Two-electron density-matrix bounds for 4-pyrone (C₅H₄O₂) with C1–O1 at 2.1 Å, (10e, 9o)

The model geometry is planar C2v, with these bond lengths in Å: C1–O1 1.22; C1–C2, C1–C5 1.46; C2–C3, C4–C5 1.34; C3–O2, C4–O2 1.34; C2–H1, C5–H4 1.08; C3–H2, C4–H3 1.08. Angles: C5–C1–C2 112°, C3–C2–C1 121°, H1–C2–C1 118°, H2–C3–C2 124°. From there C1–O1 is set to 2.1 Å, the pieces moving rigidly. H is the Coulomb Hamiltonian of 10 electrons in the 9 natural orbitals of a ¹A₁ CASSCF/6-31G solution, with 20 inner orbitals (12 a₁, 8 b₂) kept full. This finite model is defined by its integrals in double precision, and its lower bounds say nothing about the continuum.

Orbitals (C2v labels; main atomic weights):
1 (b₁): π(C3–O2, C4–O2); O2 2p 83%, C3/C4 2p 16%
2 (b₁): π(C–C); C2/C5 2p 55%, C1 2p 22%
3 (a₂): π(C2–C3, C4–C5); C3/C4 2p 53%, C2/C5 2p 47%
4 (a₁): σ(C1–O1); O1 2p 55%, C1 2p 32%
5 (b₁): π(C1–O1); O1 2p 62%, C1 2p 23%
6 (b₁): π*(C1–O1); O1 2p 38%, C1 2p 38%
7 (a₁): σ*(C1–O1); O1 2p 44%, C1 2p 36%
8 (a₂): π*(C2–C3, C4–C5); C2/C5 2p 52%, C3/C4 2p 48%
9 (b₁): π*(C–C, C–O); C2/C5 2p 43%, C3/C4 2p 35%

The determinant Φ with occupations |222220000⟩ lies at −340.8685 hartree. E is H's lowest singlet eigenvalue, in millihartree (mEh) from there, and −E will be called the correlation energy. How closely does each positivity condition bound E, and what does it forbid?

Energy bounds are rounded outwards (lower ones down, upper ones up). The gaps and percentages that follow come from the printed numbers, and are rounded down where marked ≥.

⟨H⟩ is linear in the one- and two-electron density matrices (the moments), so its minimum under conditions that every state obeys is a lower bound, here certified in interval arithmetic. The minimizing moments are called the optimum. With annihilators a, occupations n = a†a and their total N, ⟨B†B⟩ ≥ 0 for any linear combination B of monomials aa (D), a†a† (Q) or a†a (G). For aaa (T1) or a†aa (T2), the three-electron terms cancel in ⟨B†B + BB†⟩ ≥ 0. The moments are spin-invariant, and obey the sum rules ⟨X(N − 10)⟩ = ⟨XS_z⟩ = 0 for X = 1 or a†a. So the 10 electrons form 15 singlet and 30 triplet pairs, and the 8 holes 10 and 18. The 570 distinct moments fill blocks of these sizes.
operators | A₁ | A₂ | B₁ | B₂
D, Q, spin 0 | 21 | 4 | 10 | 10
D, Q, spin 1 | 12 | 4 | 10 | 10
G, spin 0 | 33 | 8 | 20 | 20
G, spin 1 | 33 | 8 | 20 | 20
T1, spin 1/2 | 60 | 60 | 80 | 40
T1, spin 3/2 | 22 | 22 | 20 | 20
T2, spin 1/2 | 182 | 182 | 245 | 120
T2, spin 3/2 | 82 | 82 | 100 | 60

H couples Φ by V = 194 mEh to a function with occupations |222202000⟩ that lies Δ = 210 above it, so those two alone reach about Δ/2 − √(V² + Δ²/4) = −116. Full CI (1,436 ¹A₁ functions) gives a state Ψ with the leading weights |222220000⟩ 0.575, |222202000⟩ 0.159, |222111100⟩ 0.066, |222020200⟩ 0.054, |222002200⟩ 0.034, |212211001⟩ 0.013 and occupations 1.995, 1.930, 1.908, 1.716, 1.461, 0.538, 0.286, 0.096, 0.068. With such a weight, Φ may lie well above the Hartree–Fock determinant, which would make relative gaps look smaller. Ψ proves E ≤ −296.32 and is numerically exact, so a lower bound's gap to that is its own slack. Among cheaper upper bounds, CISD (78 functions) gives −233, CISDT (298 functions) gives −243 and CISDTQ (751 functions) gives −291.0.

In the ladder, Pauli caps each spin orbital at one electron. An eigenvalue is the least value of a condition's mean square over B with coefficients of norm 1, and the last column has those below −10⁻⁵ of the next two conditions, at each optimum.
conditions | E ≥ | gap | gap over −E | seconds | eigenvalues
D | −7820 | 7523.68 | 2539% | 0.07 | Q −4.0, G −20
D+Pauli | −5439 | 5142.68 | 1736% | 0.09 | Q −1.0, G −7.2
DQ | −1583 | 1286.68 | 434% | 0.1 | G −3.0, T1 −0.50
DG | −354.1 | 57.78 | 19% | 0.1 | Q −0.11, T1 −0.11
DQG | −326.7 | 30.38 | 10% | 0.2 | T1 −0.042, T2 −0.056
DQG+T1 | −310.01 | 13.69 | 4.6% | 0.4 | T2 −0.014
DQG+T2 | −300.99 | 4.67 | 1.6% | 3.2 | T1 −0.00091
DQG+T1+T2 | −300.90 | 4.58 | 1.5% | 3.5 | –

D alone lets orbital 1 [π(C3–O2, C4–O2)] hold 4.88 electrons, and Pauli closes 32% of the D gap.

The D+Pauli optimum violates Q, for example on orbital 1 [π(C3–O2, C4–O2)]. For B = a†₁↑a†₁↓, B†B = (1−n₁↑)(1−n₁↓) = 1 − n₁↑ − n₁↓ + n₁↑n₁↓ has the mean 0.001 in Ψ, but −0.962 in that optimum. In all, Q closes 75% of the D+Pauli gap. Imposing this inequality alone gives E ≥ −4975, or 12% of the gain from Q.

The DQ optimum violates G, for example on orbitals 2 [π(C–C)], 4 [σ(C1–O1)], 7 [σ*(C1–O1)] and 9 [π*(C–C, C–O)]. Take B₁ = a†₂↑a₄↓ and B₂ = a†₉↑a₇↓.
rounded mean of | Ψ | DQ
B₁†B₁ = (1−n₂↑)n₄↓ = n₄↓ − n₂↑n₄↓ | 0.028 | −0.089
B₂†B₂ = n₇↓(1−n₉↑) = n₇↓ − n₇↓n₉↑ | 0.137 | −0.097
B₁†B₂ = a†₄↓a₂↑a†₉↑a₇↓ = a†₄↓a†₉↑a₇↓a₂↑ | −0.009 | 0.918
The last column's −0.097 for B₂ is already impossible, and the cross term makes it worse. For B = B₁ − B₂, ⟨B†B⟩ = −0.089 − 0.097 − 2×0.918 = −2.022, against 0.183 in Ψ. In all, G closes 98% of the DQ gap. Imposing this 2×2 block alone gains next to nothing. All of G on these 4 orbitals gives E ≥ −1578, or 0.4% of the gain from G.

The DG optimum violates Q, for example on orbitals 5 [π(C1–O1)] and 6 [π*(C1–O1)]. Take B₁ = a†₆↑a†₆↓, B₂ = a†₅↑a†₅↓ and B₃ = a†₅↑a†₆↓.
rounded mean of | Ψ | DG
B₁†B₁ = (1−n₆↑)(1−n₆↓) = 1 − n₆↑ − n₆↓ + n₆↑n₆↓ | 0.675 | 0.627
B₂†B₂ = (1−n₅↑)(1−n₅↓) = 1 − n₅↑ − n₅↓ + n₅↑n₅↓ | 0.214 | 0.170
B₃†B₃ = (1−n₅↑)(1−n₆↓) = 1 − n₅↑ − n₆↓ + n₅↑n₆↓ | 0.029 | 0.086
B₁†B₂ = a₆↓a₆↑a†₅↑a†₅↓ = a†₅↑a†₅↓a₆↓a₆↑ | −0.365 | −0.281
B₁†B₃ = −(1 − n₆↓)a†₅↑a₆↑ | −0.016 | 0.066
B₂†B₃ = −(1 − n₅↑)a†₆↓a₅↓ | 0.020 | 0.065
For B = B₁ + 2B₂ − 2B₃, the last column gives ⟨B†B⟩ = 0.627 + 4×0.170 + 4×0.086 − 4×0.281 − 4×0.066 − 8×0.065 = −0.257, against 0.091 in Ψ. In all, Q closes 47% of the DG gap. Imposing this 3×3 block alone gives E ≥ −352.6, or 5.5% of the gain from Q. All of Q on these 2 orbitals gives E ≥ −349.6, or 16% of that gain.

The DQG optimum violates T1, for example on orbitals 4 [σ(C1–O1)], 5 [π(C1–O1)] and 7 [σ*(C1–O1)]. Take B₁ = a₇↑a₅↑a₄↓ and B₂ = a₇↑a₅↓a₄↑ (braces are anticommutators).
rounded mean of | Ψ | DQG
{B₁†, B₁} = n₄↓n₅↑n₇↑ + (1−n₄↓)(1−n₅↑)(1−n₇↑) = 1 − n₄↓ − n₅↑ − n₇↑ + n₄↓n₅↑ + n₄↓n₇↑ + n₅↑n₇↑ | 0.037 | 0.053
{B₂†, B₂} = n₄↑n₅↓n₇↑ + (1−n₄↑)(1−n₅↓)(1−n₇↑) | 0.039 | 0.015
{B₁†, B₂} = [n₇↑ + (1−n₇↑)]a†₄↓a†₅↑a₅↓a₄↑ = a†₄↓a†₅↑a₅↓a₄↑ | −0.036 | −0.046
In the last column the cross term's size exceeds the Cauchy–Schwarz limit √(0.053×0.015) = 0.028. For B = B₁ + B₂, ⟨B†B + BB†⟩ = 0.053 + 0.015 − 2×0.046 = −0.024, against 0.004 in Ψ. In all, T1 closes 55% of the DQG gap. Imposing this 2×2 block alone gives E ≥ −326.1, or 3.6% of the gain from T1. All of T1 on these 3 orbitals gives E ≥ −325.7, or 6.0% of that gain.

The DQG optimum violates T2, for example on orbitals 4 [σ(C1–O1)], 6 [π*(C1–O1)] and 7 [σ*(C1–O1)]. For B = a†₆↓a₇↑a₄↑, {B†, B} = n₄↑(1−n₆↓)n₇↑ + (1−n₄↑)n₆↓(1−n₇↑) = n₆↓ − n₄↑n₆↓ + n₄↑n₇↑ − n₆↓n₇↑ has the mean 0.003 in Ψ, but −0.018 in that optimum. In all, T2 closes 85% of the DQG gap. Imposing this inequality alone gives E ≥ −326.3, or 1.6% of the gain from T2. All of T2 on these 3 orbitals gives E ≥ −326.1, or 2.3% of that gain.

The DQG+T1 optimum violates T2, for example on orbitals 3 [π(C2–C3, C4–C5)], 4 [σ(C1–O1)], 5 [π(C1–O1)], 6 [π*(C1–O1)], 7 [σ*(C1–O1)] and 8 [π*(C2–C3, C4–C5)]. Take B₁ = a†₈↓a₄↑a₃↑, B₂ = a†₅↓a₆↑a₄↑ and B₃ = a†₄↓a₇↑a₄↑.
rounded mean of | Ψ | DQG+T1
{B₁†, B₁} = n₃↑n₄↑(1−n₈↓) + (1−n₃↑)(1−n₄↑)n₈↓ = n₈↓ + n₃↑n₄↑ − n₃↑n₈↓ − n₄↑n₈↓ | 0.8052 | 0.8206
{B₂†, B₂} = n₄↑(1−n₅↓)n₆↑ + (1−n₄↑)n₅↓(1−n₆↑) | 0.2418 | 0.2476
{B₃†, B₃} = n₄↑(1−n₄↓)n₇↑ + (1−n₄↑)n₄↓(1−n₇↑) | 0.0404 | 0.0291
{B₁†, B₂} = [n₄↑ + (1−n₄↑)]a†₃↑a†₅↓a₈↓a₆↑ = a†₃↑a†₅↓a₈↓a₆↑ | −0.0602 | −0.0532
{B₁†, B₃} = [n₄↑ + (1−n₄↑)]a†₃↑a†₄↓a₈↓a₇↑ = a†₃↑a†₄↓a₈↓a₇↑ | −0.0169 | 0.0153
{B₂†, B₃} = −[n₄↑ + (1−n₄↑)]a†₄↓a†₆↑a₇↑a₅↓ = −a†₄↓a†₆↑a₇↑a₅↓ | 0.0921 | 0.0852
For B = B₁ + 6B₂ − 16B₃, the last column gives ⟨B†B + BB†⟩ = 0.8206 + 36×0.2476 + 256×0.0291 − 12×0.0532 − 32×0.0153 − 192×0.0852 = −0.3026, against 1.9876 in Ψ. In all, T2 closes 67% of the DQG+T1 gap. Imposing this 3×3 block alone gives E ≥ −309.99, or 0.2% of the gain from T2. All of T2 on these 6 orbitals gives E ≥ −309.80, or 2.3% of that gain.

The optima's moments, here and above, are uncertified. In this selection, n with no arrow counts both spins, and S is an orbital's spin.
rounded mean of | Ψ | DQG+T1+T2 | DQG+T1 | DQG | DQ
n₁ | 1.995 | 1.993 | 1.990 | 1.986 | 1.856
n₂ | 1.930 | 1.927 | 1.921 | 1.912 | 1.132
n₃ | 1.908 | 1.905 | 1.898 | 1.894 | 1.001
n₄ | 1.716 | 1.707 | 1.717 | 1.726 | 1.000
n₅ | 1.461 | 1.486 | 1.484 | 1.508 | 1.007
n₆ | 0.538 | 0.512 | 0.514 | 0.479 | 1.006
n₇ | 0.286 | 0.301 | 0.300 | 0.310 | 1.000
n₈ | 0.096 | 0.100 | 0.109 | 0.110 | 1.000
n₉ | 0.068 | 0.069 | 0.068 | 0.076 | 0.997
a†₆↑a†₆↓a₅↓a₅↑ | −0.365 | −0.347 | −0.353 | −0.310 | 0.001
a†₇↑a†₇↓a₄↓a₄↑ | −0.281 | −0.281 | −0.287 | −0.283 | 0.000
a†₈↑a†₈↓a₃↓a₃↑ | −0.122 | −0.122 | −0.121 | −0.130 | 0.000
S₄·S₅ | −0.053 | −0.055 | −0.052 | −0.069 | −0.008
S₆·S₇ | −0.053 | −0.055 | −0.053 | −0.067 | −0.039

So −300.90 ≤ E ≤ −296.32. CISD provably holds at least 233/326.7 ≥ 71.3% of the correlation energy by DQG, and 233/300.90 ≥ 77.4% by DQG+T1+T2.